Low levels of the soft-core Coulomb potential, bounded by tangent power laws

In the continuum in three dimensions, H = −½∇² + V(r) in atomic units, with V(r) = −1/√(r² + 1). A level (n,ℓ) has n radial nodes and angular momentum ℓ. Bound (0,0), (0,1), (1,0), (1,1), (2,0), (1,2), (0,4), (2,1) and (1,3), with errors relative to each level's binding energy.

Bounds are rounded outwards (lower ones down, upper ones up). Errors and gaps come from the printed numbers.

Here V′ = r/(1 + r²)^(3/2) is positive, and V″ = −(2r² − 1)/(1 + r²)^(5/2). If V is a convex function of h(r), each tangent c + a h lies below V and bounds every level from below, by min–max. Concavity gives upper bounds. Any contact radius t is valid. The tables round the best t, and give the tangent's a and c, the level in the potential a h, and the bound that results. Errors are measured from the middle of the node count's intervals, in the last table.

For h = −1/r, rV″ + 2V′ = 3r/(1 + r²)^(5/2) is positive, so V is convex in h. Then a = t³/(1 + t²)^(3/2) and c = −1/(1 + t²)^(3/2). The Coulomb levels give E ≥ c − 0.5a²/N², with N = n + ℓ + 1. This is best where t³V′ = t⁴/(1 + t²)^(3/2) equals N².
level | N | t | a | c | level of a h | lower | error
(0,0) | 1 | 1.62 | 0.61616 | −0.1449 | −0.1898 | −0.335 | 22%
(0,1) | 2 | 4.3 | 0.92403 | −0.01162 | −0.10673 | −0.1184 | 4.8%
(1,0) | 2 | 4.3 | 0.92403 | −0.01162 | −0.10673 | −0.1184 | 28%
(1,1) | 3 | 9.2 | 0.9825 | −0.00126 | −0.05363 | −0.0549 | 5.4%
(2,0) | 3 | 9.2 | 0.9825 | −0.00126 | −0.05363 | −0.0549 | 21%
(1,2) | 4 | 16.1 | 0.99424 | −0.000238 | −0.030891 | −0.03113 | 1.1%
(0,4) | 5 | 25 | 0.997605 | −0.0000638 | −0.0199043 | −0.019969 | 0.065%
(2,1) | 4 | 16.1 | 0.9942 | −0.00024 | −0.03089 | −0.0312 | 4.8%
(1,3) | 5 | 25 | 0.997605 | −0.0000638 | −0.0199043 | −0.019969 | 0.31%

For h = r², rV″ − V′ = −3r³/(1 + r²)^(5/2) is negative, so V is concave in h. Then a = 0.5/(1 + t²)^(3/2) and c = −0.5(2 + 3t²)/(1 + t²)^(3/2). The oscillator gives E ≤ c + M√(0.5a), with M = 4n + 2ℓ + 3. This is best where t³V′ = t⁴/(1 + t²)^(3/2) equals 0.25M².
level | M | t | a | c | level of a h | upper | error
(0,0) | 3 | 2.7 | 0.020948 | −0.50002 | 0.30703 | −0.192 | 30%
(0,1) | 5 | 6.5 | 0.001758 | −0.2263 | 0.1482 | −0.078 | 31%
(1,0) | 7 | 12.4 | 0.0002597 | −0.12032 | 0.07977 | −0.0405 | 56%
(1,1) | 9 | 20 | 0.00006227 | −0.07484 | 0.05022 | −0.0246 | 53%
(2,0) | 11 | 30 | 0.000018488 | −0.04995 | 0.03344 | −0.0165 | 64%
(1,2) | 11 | 30 | 0.000018488 | −0.04995 | 0.03344 | −0.0165 | 46%
(0,4) | 11 | 30 | 0.000018488 | −0.04995 | 0.03344 | −0.0165 | 17%
(2,1) | 13 | 42 | 6.743×10⁻⁶ | −0.03570 | 0.02387 | −0.0118 | 60%
(1,3) | 13 | 42 | 6.743×10⁻⁶ | −0.03570 | 0.02387 | −0.0118 | 41%

A validated node count gives the true levels. They are shown with the gap between the best bounds above, the uncertified mean radius, and the local power 1 + rV″/V′ there:
level | E between | envelope gap | ⟨r⟩ | power
(0,0) | −0.2749 and −0.2748 | 52% | 2.55 | −0.60
(0,1) | −0.11303 and −0.11302 | 36% | 5.59 | −0.91
(1,0) | −0.09268 and −0.09267 | 84% | 7.99 | −0.95
(1,1) | −0.05207 and −0.05206 | 58% | 13.4 | −0.98
(2,0) | −0.04549 and −0.04548 | 84% | 16.4 | −0.99
(1,2) | −0.030782 and −0.030781 | 48% | 21.4 | −0.99
(0,4) | −0.0199560 and −0.0199559 | 17% | 27.6 | −1.00
(2,1) | −0.02978 and −0.02977 | 65% | 24.2 | −0.99
(1,3) | −0.0199073 and −0.0199072 | 41% | 31.7 | −1.00

Of the eight steps between these levels in order of energy, the envelopes prove (0,0) < (0,1). Convexity in −1/r itself (Baumgartner–Grosse–Martin) puts (1,0) above (0,1), (2,0) above (1,1), (2,1) above (1,2) and (1,3) above (0,4), in fact by 0.020, 0.0066, 0.0010 and 0.000049. Concavity in r² puts (2,0) below (1,2), (1,2) below (0,4) and (2,1) below (1,3), in fact by 0.015, 0.011 and 0.0099.